Quantum Max Cut on a graph with 11 vertices and 16 edges

On 11 qubits, hᵢⱼ = (1 − SWAPᵢⱼ)/2 projects on a singlet. Bound the top eigenvalue λ of Σ hᵢⱼ over the 16 edges 1–2, 1–4, 2–3, 2–6, 2–7, 3–4, 4–5, 4–11, 5–6, 5–11, 6–7, 7–8, 8–9, 8–10, 9–10, 10–11.

Bounds are rounded outwards (lower ones down, upper ones up). Percentages come from the printed bounds, and the share of λ that the matching achieves is rounded down.

Any state's score bounds λ from below. A maximum cut, {1,3,6,8,9,11} | {2,4,5,7,10}, misses 2–7, 4–5, 8–9, and scores 13/2 as a product state. Singlets on the matching 2–3, 4–11, 5–6, 7–8, 9–10 leave 1/4 on the other edges, and score 5 + 11/4 = 7.75.

From above, a star of d edges has Σh ≤ (d+1)/2, so the positive parts of 2⟨h⟩ − 1 form a fractional matching. Its dual, yᵢ + yⱼ ≥ 1 with y = 1/2 on every vertex, gives λ ≤ (16 + 5.5)/2 = 10.75.

Squares of Hermitian operators are nonnegative, and expand by h² = h and {hᵢⱼ, hᵢₖ} = (hᵢⱼ + hᵢₖ − hⱼₖ)/2. Images are under the 4 symmetries generated by (2 4)(5 6)(7 11)(8 10) and (1 3).
  (4 − 2(h₁,₂ + h₂,₃) − (h₂,₆ + h₂,₇))² = 16 − 8(h₁,₂ + h₂,₃) − 4.5(h₂,₆ + h₂,₇) − 2h₁,₃ − (h₁,₆ + h₁,₇ + h₃,₆ + h₃,₇) − 0.5h₆,₇, weight 9, 2 images
  (8 − 3h₂,₆ − 5h₅,₆ − 4h₆,₇)² = 64 − 25.5h₂,₆ − 37.5h₅,₆ − 32h₆,₇ − 7.5h₂,₅ − 6h₂,₇ − 10h₅,₇, weight 1, 2 images
  (6 − 2h₂,₇ − 3h₆,₇ − 4h₇,₈)² = 36 − 13h₂,₇ − 18h₆,₇ − 22h₇,₈ − 3h₂,₆ − 4h₂,₈ − 6h₆,₈, weight 2, 2 images
  (4 − 3h₇,₈ − 2h₈,₉ − h₈,₁₀)² = 16 − 10.5h₇,₈ − 8h₈,₉ − 4.5h₈,₁₀ − 3h₇,₉ − 1.5h₇,₁₀ − h₉,₁₀, weight 2, 2 images
  (3 − 2(h₈,₉ + h₈,₁₀ + h₉,₁₀))² = 9 − 6(h₈,₉ + h₈,₁₀ + h₉,₁₀), weight 9
The weighted sum is ≥ 0, with constant 2×9×16 + 2×64 + 2×2×36 + 2×2×16 + 9×9 = 705. Dropping non-edges, each coefficient of −h should reach 72:
  1–2, 1–4, 2–3, 3–4: 9×8 = 72
  2–6, 4–5: 9×4.5 + 25.5 + 2×3 = 72
  2–7, 4–11: 9×4.5 + 6 + 2×13 = 72.5
  5–6: 2×37.5 = 75
  5–11, 6–7: 9×0.5 + 32 + 2×18 = 72.5
  7–8, 10–11: 2×22 + 2×10.5 = 65, short by 7 each
  8–9, 9–10: 2×8 + 2×1 + 9×6 = 72
  8–10: 2×2×4.5 + 9×6 = 72
Since h ≤ 1, λ ≤ (705 + 14)/72 < 9.9862.

Diagonalization certifies 9.11759 ≤ λ ≤ 9.11760. Measured from the lower end, the stars are 18% off and these squares 9.5%. At level k of a hierarchy, a semidefinite program finds the best sum of squares of degree-k polynomials in Paulis or swaps:
  Pauli level 1 (26 moments): λ ≤ 12.5234, 37% off
  swap level 1 (392 moments, 0.1 s): λ ≤ 9.3561, 2.6% off
  Pauli level 2 (392 moments, 0.2 s): λ ≤ 9.1873, 0.76% off
  swap level 1 plus products of two edges (1211 moments, 2 s): λ ≤ 9.11824, 0.0071% off

Uncertified ⟨h⟩ at swap level 1 (in brackets, the top eigenstate), for one edge of each symmetry class: 0.70 (0.71) on 1–2, 0.36 (0.31) on 2–6, 0.43 (0.41) on 2–7, 0.80 (0.85) on 5–6, 0.57 (0.50) on 5–11, 0.78 (0.79) on 7–8, 0.56 (0.51) on 8–9, 0.35 (0.36) on 8–10. The relaxation puts 7.582 on the 21 pairs within {5…11}, where a total spin ≥ 1/2 allows (7 − 1)(7 + 3)/8 = 7.5. That constraint alone gives 9.3445, closing 5% of the gap.

Total spin 11/2 scores 0. For each lower total spin S, the top eigenvalue, and its bound from swap level 1 with ⟨hS²⟩ = S(S+1)⟨h⟩ imposed:
  S = 9/2, irrep [10,1], dimension 11 − 1 = 10: x/2 ≈ 2.817, where x⁴ − 12x³ + 46x² − 61x + 22 = 0; bound 2.878
  S = 7/2, irrep [9,2], dimension 55 − 11 = 44: 5.175; bound 5.509
  S = 5/2, irrep [8,3], dimension 165 − 55 = 110: 7.202; bound 7.492
  S = 3/2, irrep [7,4], dimension 330 − 165 = 165: 8.405; bound 8.784
  S = 1/2, irrep [6,5], dimension 462 − 330 = 132: 9.118; bound 9.351
Only S = 1/2 has a bound reaching λ.

By the printed squares alone, the matching achieves 7.75/9.9862 ≥ 77.6% of λ.